Consistent marginals for a spin-½ chain with XXZ, ZXX, YIY and YXY terms

Each site n ∈ ℤ has a spin ½, with Pauli matrices Xₙ, Yₙ, Zₙ, and

H = Σₙ [XₙXₙ₊₁Zₙ₊₂ + ZₙXₙ₊₁Xₙ₊₂ − YₙYₙ₊₂ − 0.75 YₙXₙ₊₁Yₙ₊₂].

Bound the ground-state energy per site, e, by requiring a cluster's density matrix to look translation invariant.

Gaps and percentages come from the printed, rounded numbers, unless stated otherwise.

On sites 1, 2, 3, sharing each term equally among its copies gives

K = X₁X₂Z₃ + Z₁X₂X₃ − Y₁Y₃ − (3/4) Y₁X₂Y₃,

whose translates add up to H. The lowest of the 8 levels of K is −3.75. So e ≥ −3.75 (bounds are verified and rounded outwards). Averaged over translations, the true state has the same reduced density matrix (marginal) on sites 1, 2 and on 2, 3, and minimizing ⟨K⟩ under that condition raises the bound to −3.071. To see what matters, each row below requires one more operator to have the same mean on all its copies in the cluster. Each was picked for its gain and simplicity, from up to 13 tried at that step.

operator | copies' means in the previous optimal density matrix | e ≥ | part of the full gain so far
Xₙ | 0.00, 1.00, 0.00 | −3.076 | 99%

The multipliers of these conditions add terms that cancel between translates. Rounded, they give the certificate

K′ = X₁X₂Z₃ + Z₁X₂X₃ − Y₁Y₃ − 0.75 Y₁X₂Y₃ − 0.35 X₁ + 0.7 X₂ − 0.35 X₃.

The lowest of the 8 levels of K′ is −3.0947. So e ≥ −3.095. The last row's −3.076 uses the multipliers before rounding, and the full −3.071 uses all the conditions, in separate certificates.

On sites 1…4, equal shares give −2.539, and equal marginals on 1, 2, 3 and on 2, 3, 4 give −2.290.

operator | copies' means in the previous optimal density matrix | e ≥ | part of the full gain so far | lost if only this row is dropped (from unrounded values)
Zₙ | −0.60, 0.00, 0.00, −0.60 | −2.359 | 72% | 28%
YₙYₙ₊₁ | 0.18, 0.31, 0.18 | −2.355 | 74% | 7%
Xₙ | 0.382, 0.443, 0.443, 0.382 | −2.352 | 75% | 12%
XₙXₙ₊₁ | 0.05, −0.05, 0.05 | −2.316 | 90% | 12%
ZₙXₙ₊₁ | −0.11, −0.21, −0.04 | −2.306 | 94% | 4%

Rounded, the multipliers of these conditions give

K″ = 0.5 X₁X₂Z₃ + 0.5 X₂X₃Z₄ + 0.5 Z₁X₂X₃ + 0.5 Z₂X₃X₄ − 0.5 Y₁Y₃ − 0.5 Y₂Y₄ − 0.375 Y₁X₂Y₃ − 0.375 Y₂X₃Y₄ − 0.28 Z₁ + 0.28 Z₂ + 0.28 Z₃ − 0.28 Z₄ − 0.08 Y₁Y₂ + 0.22 Y₂Y₃ − 0.14 Y₃Y₄ − 0.1 X₁ + 0.12 X₂ + 0.16 X₃ − 0.18 X₄ + 0.36 X₁X₂ − 0.64 X₂X₃ + 0.28 X₃X₄ + 0.1 Z₁X₂ − 0.14 Z₂X₃ + 0.04 Z₃X₄.

The lowest of the 16 levels of K″ is −2.3137. So e ≥ −2.314. The last row's −2.306 uses the multipliers before rounding, and the full −2.290 uses all the conditions, in separate certificates.

Matrix-product states of bond dimension χ give e ≤ −1.340 (χ = 2), −1.630 (χ = 4), −1.657 (χ = 8) and −1.660 (χ = 16 to 32). The best product state found has −1.122, so the correlation energy is about 0.538. The table's three lower bounds impose no condition, equal means for the terms of H, and equal marginals. The gap from the third to −1.660 is given relative to the correlation energy.

cluster | states | no condition | terms of H | marginals | gap | time
1, 2, 3 | 8 | −3.75 | −3.75 | −3.071 | 262% | 0.01 s
1…4 | 16 | −2.539 | −2.508 | −2.290 | 117% | 0.2 s
1…5 | 32 | −2.012 | −1.987 | −1.831 | 32% | 0.02 s
1…6 | 64 | −2.096 | −1.892 | −1.831 | 32% | 0.07 s
1…7 | 128 | −2.012 | −1.831 | −1.757 | 18% | 1 s

Hence −1.757 ≤ e ≤ −1.660. The lower bound comes from the marginals on sites 1…7, by a separate certificate that is not printed. On sites 1…7, operators outside H close 43% of the gap left at −1.831.

uncertified mean | optimum on 3 spins | on 7 | trial state
XₙXₙ₊₁Zₙ₊₂ | −0.982 | −0.459 | −0.432
ZₙXₙ₊₁Xₙ₊₂ | −0.982 | −0.459 | −0.432
YₙYₙ₊₂ | 0.965 | 0.467 | 0.443
YₙXₙ₊₁Yₙ₊₂ | 0.186 | 0.495 | 0.470
Xₙ | 0.178 | 0.459 | 0.474

The optimum has entropy under 0.01 bits on sites 1, 2, 3 but 0.98 on 1, 2, a drop that no translation-invariant state can have. On 1…7 the drop is 0.83 bits.

With coefficient g on O = YₙXₙ₊₁Yₙ₊₂, equal marginals within sites 1…6 and freshly optimized trial states with χ ≤ 16 give:

g | e ≥ | e ≤ | product state | gap | ⟨O⟩ at the optimum | in the trial state
−0.375 | −1.714 | −1.497 | −1.034 | 47% | 0.235 | 0.386
−0.75 | −1.831 | −1.660 | −1.122 | 32% | 0.378 | 0.471
−1.125 | −1.990 | −1.847 | −1.236 | 23% | 0.466 | 0.525
−1.5 | −2.198 | −2.054 | −1.362 | 21% | 0.671 | 0.580
−2.25 | −2.750 | −2.552 | −1.627 | 21% | 0.793 | 0.822